Driven Jaynes–Cummings model with a Kerr term: lowest level of a sector

A doublet (σz = ±1, σ₊ = σ₋† = |↑⟩⟨↓|) couples to an untruncated oscillator a. In units of a's quantum,
H = a†a + 0.25σz + 0.2a†²a² + 0.6(aσ₊ + a†σ₋) + (σ₊ + σ₋).
Enclose the lowest energy E among the states that H connects to |0,↓⟩ (no quanta).

Bounds are rounded outwards (lower ones down, upper ones up). Gaps, misses and percentage errors come from the printed numbers.

aσ₊ annihilates |0,↓⟩, and σ₊ and a†σ₋ alternately generate |0,↓⟩, |0,↑⟩, |1,↓⟩, |1,↑⟩, |2,↓⟩, …. In this chain d(n) = ⟨n|H|n⟩ and β(n) = ⟨n−1|H|n⟩², counting sites from 0.
|j,↓⟩: d(2j) = 0.2j² + 0.8j − 0.25, β(2j) = 0.36j.
|j,↑⟩: d(2j+1) = 0.2j² + 0.8j + 0.25, β(2j+1) = 1.
Thus d = −0.25, 0.25, 0.75, 1.25, 2.15, 2.65, 3.95, 4.45, … and β = 0, 1, 0.36, 1, 0.72, 1, 1.08, 1, ….

For any weight q > 0, a link can lower the energy by at most qψ(n)² + (β/q)ψ(n−1)², by a completed square. So H ≥ diag R, with R(n) = d(n) − q(n) − β(n+1)/q(n+1) and q(0) = 0. The weights q(2j) = j and q(2j+1) = 1 give
R(2j) = 0.2j² + 0.8j − 0.25 − j − 1 = 0.2j² − 0.2j − 1.25,
R(2j+1) = 0.2j² + 0.8j + 0.25 − 1 − 0.36 = 0.2j² + 0.8j − 1.11.
So R = −1.25, −1.11, −1.25, −0.11, −0.85, … and E ≥ R(0) = −1.25.

Now keep sites 0 to 5 exact. For the tail, q(2j) = 1.25j and q(2j+1) = 2 give
R(2j) = 0.2j² + 0.8j − 0.25 − 1.25j − 0.5 = 0.2j² − 0.45j − 0.75,
R(2j+1) = 0.2j² + 0.8j + 0.25 − 2 − 0.288 = 0.2j² + 0.8j − 2.038.
Beyond site 5, R(n) ≥ R(6) = −0.3 ≥ x = −1.136, so there the pivots of H − x, eliminated inwards by p(n) = d(n) − x − β(n+1)/p(n+1), are at least q(n). From q(6) = 3.75, rounding down:
p(5): 3.786 − 1.08/3.75 → 3.498
p(4): 3.286 − 1/3.498 → 3
p(3): 2.386 − 0.72/3 → 2.146
p(2): 1.886 − 1/2.146 → 1.42
p(1): 1.386 − 0.36/1.42 → 1.132
p(0): 0.886 − 1/1.132 → 0.002
All are positive, so E ≥ −1.136. The state ψ = (20, −18, 7, −3, 1) has Σψ² = 783 and Σdψ² = −100 + 81 + 36.75 + 11.25 + 2.15 = 31.15, and the links subtract 2(360√1 + 126√0.36 + 21√1 + 3√0.72) ≥ 918.29, so ⟨H⟩ ≤ (31.15 − 918.29)/783 ≤ −1.133.

The coupling lowers the level by S = d(0) − E ≈ 0.884. Each row is a separate certificate, whose pivots keep more digits than the worked ones.
last site kept | lower (pivots) | upper (chain cut there) | gap/S | time
1 | −1.15 | −1.03 | 0.14 | 3 ms
2 | −1.137 | −1.108 | 0.033 | 3 ms
3 | −1.1353 | −1.1311 | 0.0048 | 3 ms
4 | −1.13477 | −1.13415 | 7.0e-4 | 3 ms
6 | −1.1344674 | −1.1344650 | 2.7e-6 | 2 ms
7 | −1.134465849 | −1.134465805 | 5.0e-8 | 3 ms

The bound −1.25 misses by 13% of S, of which 64% is ⟨R⟩ − R(0) and 36% the dropped squares. Uncertified, ⟨a†a⟩ ≈ 0.0899 and ⟨σz⟩ ≈ −0.169.

Second-order perturbation theory about site 0 gives −0.25 − 1/0.5 ≈ −2.250, which is too low by 126% of S. Fourth order adds (1/0.5²)(1/0.5 − 0.36/1) ≈ 6.560, and the sum, 4.310, is too high by 616% of S.

With the couplings scaled by λ, new round weights, and the miss and S taken from each row's upper bound:
λ | bound from the least R | E | its miss/S
0.25 | −0.3750 | [−0.3568, −0.3567] | 17%
0.5 | −0.6400 | [−0.5810, −0.5809] | 18%
1.5 | −1.950 | [−1.752, −1.751] | 13%
2 | −2.790 | [−2.414, −2.413] | 17%
3 | −4.450 | [−3.840, −3.839] | 17%